The order of levels in a linear-plus-cubic potential in three dimensions

(a) A particle in three dimensions has H = −∇² + V with V = 4r³ + r/4 (ħ²/2m = 1). Let E(n, ℓ) be the level with n radial nodes and angular momentum ℓ ≥ 0. Place E(1, 0) among the nodeless levels E(0, ℓ).
(b) As in (a), with V = 4r³ + 2r.

Bounds are rounded outwards (lower ones down, upper ones up). Percentages come from the rounded numbers as printed.

(a) Sector ℓ = 0. Here ∇²ψ = ψ″ + 2ψ′/r, with weight r². The harmonic potential V₀ = 25r²/4 has levels eₙ = (5/2)(4n + 3). Since
  V − V₀ + 81/40 = 4r³ − 25r²/4 + r/4 + 81/40 = (r − 1)²(4r + 9/8) + (5/8)(r − 6/5)² ≥ 0
min–max gives E(1, 0) ≥ 35/2 − 81/40 = 619/40.

Take φ = r² e^(−9r/2) and the orthogonal χ = (r − 7/9)φ. Matrix elements are taken as (g, Hh) = ∫(g′h′ + Vgh). Averaging over the normalized φ², ⟨rⁿ⁺¹⟩/⟨rⁿ⟩ = (n + 7)/9, so ⟨1/r²⟩ = 27/10, ⟨1/r⟩ = 3/2, ⟨r⟩ = 7/9, ⟨r²⟩ = 56/81, ⟨r³⟩ = 56/81, ⟨r⁴⟩ = 560/729 and ⟨r⁵⟩ = 6160/6561. Then
  (φ, Hφ) = ⟨4r³ + r/4 + 81/4 − 18/r + 4/r²⟩ = 224/81 + 7/36 + 81/4 − 27 + 54/5 = 2839/405
  (φ, Hχ) = ⟨4r⁴ − 28r³/9 + r²/4 + 361r/18 − 153/4 + 20/r − 28/(9r²)⟩ = 2240/729 − 1568/729 + 14/81 + 2527/162 − 153/4 + 30 − 42/5 = 211/4860
  (χ, Hχ) = ⟨4r⁵ − 56r⁴/9 + 865r³/324 + 715r²/36 − 18905r/324 + 225/4 − 182/(9r) + 196/(81r²)⟩ = 24640/6561 − 31360/6561 + 12110/6561 + 10010/729 − 132335/2916 + 225/4 − 91/3 + 98/15 = 106307/65610
  ‖χ‖² = ⟨r² − 14r/9 + 49/81⟩ = 56/81 − 98/81 + 49/81 = 7/81
The Ritz values solve (E − 2839/405)(E − 106307/5670) = 44521/2041200, so E(0, 0) ≤ 146053/11340 − √((22187/3780)² + 44521/2041200) < 7.01 and E(1, 0) ≤ 146053/11340 + √((22187/3780)² + 44521/2041200) < 18.76.

Sector ℓ = 1, where ψ = rf(r) times a harmonic and the weight is r⁴. The state f = e^(−a²r²/2) has ⟨rⁿ⁺²⟩/⟨rⁿ⟩ = (n + 5)/(2a²) and ⟨r⟩ = 8/(3√π·a), and kinetic energy 5a²/2. So ⟨H⟩ = 5a²/2 + 32/(√π·a³) + 2/(3√π·a), which has a minimum near a = 1.62, and a = 5/3 gives E(0, 1) ≤ 125/18 + 864/(125√π) + 2/(5√π) < 11.07.

Sector ℓ = 3, where ψ = r³f(r) times a harmonic and the weight is r⁸. Here H ≥ inf U with U = V + div W − W² and div W = W′ + 8W/r. For W = 8r/3,
  div W = 24 and W² = 64r²/9
  U = 4r³ − 64r²/9 + r/4 + 24
  U − 167/8 = 4r³ − 64r²/9 + r/4 + 25/8 = 4r(r − 5/4)² + (26/9)(r − 27/26)² + 1/104 ≥ 0
so E(0, 3) ≥ 167/8 > 20.87.

So E(0, 1) < E(1, 0) < E(0, 3), with 15.47 ≤ E(1, 0) ≤ 18.76, a width of 31% of its numerical height above E(0, 0). These bounds don't place E(0, 2). Numerically (uncertified), E(1, 0) ≈ 16.827, E(0, 0) ≈ 6.191, E(0, 1) ≈ 11.015, E(0, 2) ≈ 16.203 and E(0, 3) ≈ 21.676.

(b) Sector ℓ = 0. Here ∇²ψ = ψ″ + 2ψ′/r, with weight r². Let ξ = P exp(−∫W dr) have one node. States that vanish at ξ's node form a subspace of codimension one, on which Barta's argument works on each side, so E(1, 0) ≥ inf U with U = Hξ/ξ = V + div W − W² + (2WP′ − ∇²P)/P and div W = W′ + 2W/r. W is chosen to cancel the pole, and primes mean d/dr. Take P = r − 3/4 and W = 41r/12 − 59/48. Then
  2WP′ − ∇²P = 41r/6 − 59/24 − 2/r = (41/6 + 8/(3r))(r − 3/4)
  V + div W − W² = 4r³ − 1681r²/144 + 2995r/288 + 20135/2304 − 59/(24r)
  U = 4r³ − 1681r²/144 + 2995r/288 + 35879/2304 + 5/(24r)
  r(U − 91/5) = 4r⁴ − 1681r³/144 + 2995r²/288 − 30269r/11520 + 5/24 = (r − 1/6)²[4(r − 1489/1152)² + 11231/331776] + (1/8)(r − 5/12)² + 31r/11520 + 1/15552 ≥ 0
so E(1, 0) ≥ 91/5 = 18.2.

Take φ = r² e^(−5r) and the orthogonal χ = (r − 7/10)φ. Averaging over the normalized φ², ⟨rⁿ⁺¹⟩/⟨rⁿ⟩ = (n + 7)/10, so ⟨1/r²⟩ = 10/3, ⟨1/r⟩ = 5/3, ⟨r⟩ = 7/10, ⟨r²⟩ = 14/25, ⟨r³⟩ = 63/125, ⟨r⁴⟩ = 63/125 and ⟨r⁵⟩ = 693/1250. Then
  (φ, Hφ) = ⟨4r³ + 2r + 25 − 20/r + 4/r²⟩ = 252/125 + 7/5 + 25 − 100/3 + 40/3 = 1052/125
  (φ, Hχ) = ⟨4r⁴ − 14r³/5 + 2r² + 118r/5 − 85/2 + 20/r − 14/(5r²)⟩ = 252/125 − 882/625 + 28/25 + 413/25 − 85/2 + 100/3 − 28/3 = −319/1250
  (χ, Hχ) = ⟨4r⁵ − 28r⁴/5 + 99r³/25 + 111r²/5 − 3201r/50 + 225/4 − 91/(5r) + 49/(25r²)⟩ = 1386/625 − 1764/625 + 6237/3125 + 1554/125 − 22407/500 + 225/4 − 91/3 + 98/15 = 9119/6250
  ‖χ‖² = ⟨r² − 7r/5 + 49/100⟩ = 14/25 − 49/50 + 49/100 = 7/100
The Ritz values solve (E − 1052/125)(E − 18238/875) = 101761/109375, so E(0, 0) ≤ 12801/875 − √((5437/875)² + 101761/109375) < 8.342 and E(1, 0) ≤ 12801/875 + √((5437/875)² + 101761/109375) < 20.918.

Sector ℓ = 2, where ψ = r²f(r) times a harmonic and the weight is r⁶. The state f = e^(−a²r²/2) has ⟨rⁿ⁺²⟩/⟨rⁿ⟩ = (n + 7)/(2a²) and ⟨r⟩ = 16/(5√π·a), and kinetic energy 7a²/2. So ⟨H⟩ = 7a²/2 + 256/(5√π·a³) + 32/(5√π·a), which has a minimum near a = 1.69, and a = 5/3 gives E(0, 2) ≤ 175/18 + 6912/(625√π) + 96/(25√π) < 18.129.

Sector ℓ = 3, where ψ = r³f(r) times a harmonic and the weight is r⁸. Here H ≥ inf U with U = V + div W − W² and div W = W′ + 8W/r. For W = 3r,
  div W = 27 and W² = 9r²
  U = 4r³ − 9r² + 2r + 27
  U − 185/8 = 4r³ − 9r² + 2r + 31/8 = 4r(r − 11/8)² + 2(r − 89/64)² + 15/2048 ≥ 0
so E(0, 3) ≥ 185/8 = 23.125.

So E(0, 2) < E(1, 0) < E(0, 3), with 18.200 ≤ E(1, 0) ≤ 20.918, a width of 24% of its numerical height above E(0, 0). Numerically (uncertified), E(1, 0) ≈ 18.5521, E(0, 0) ≈ 7.4437, E(0, 2) ≈ 18.0981 and E(0, 3) ≈ 23.7988.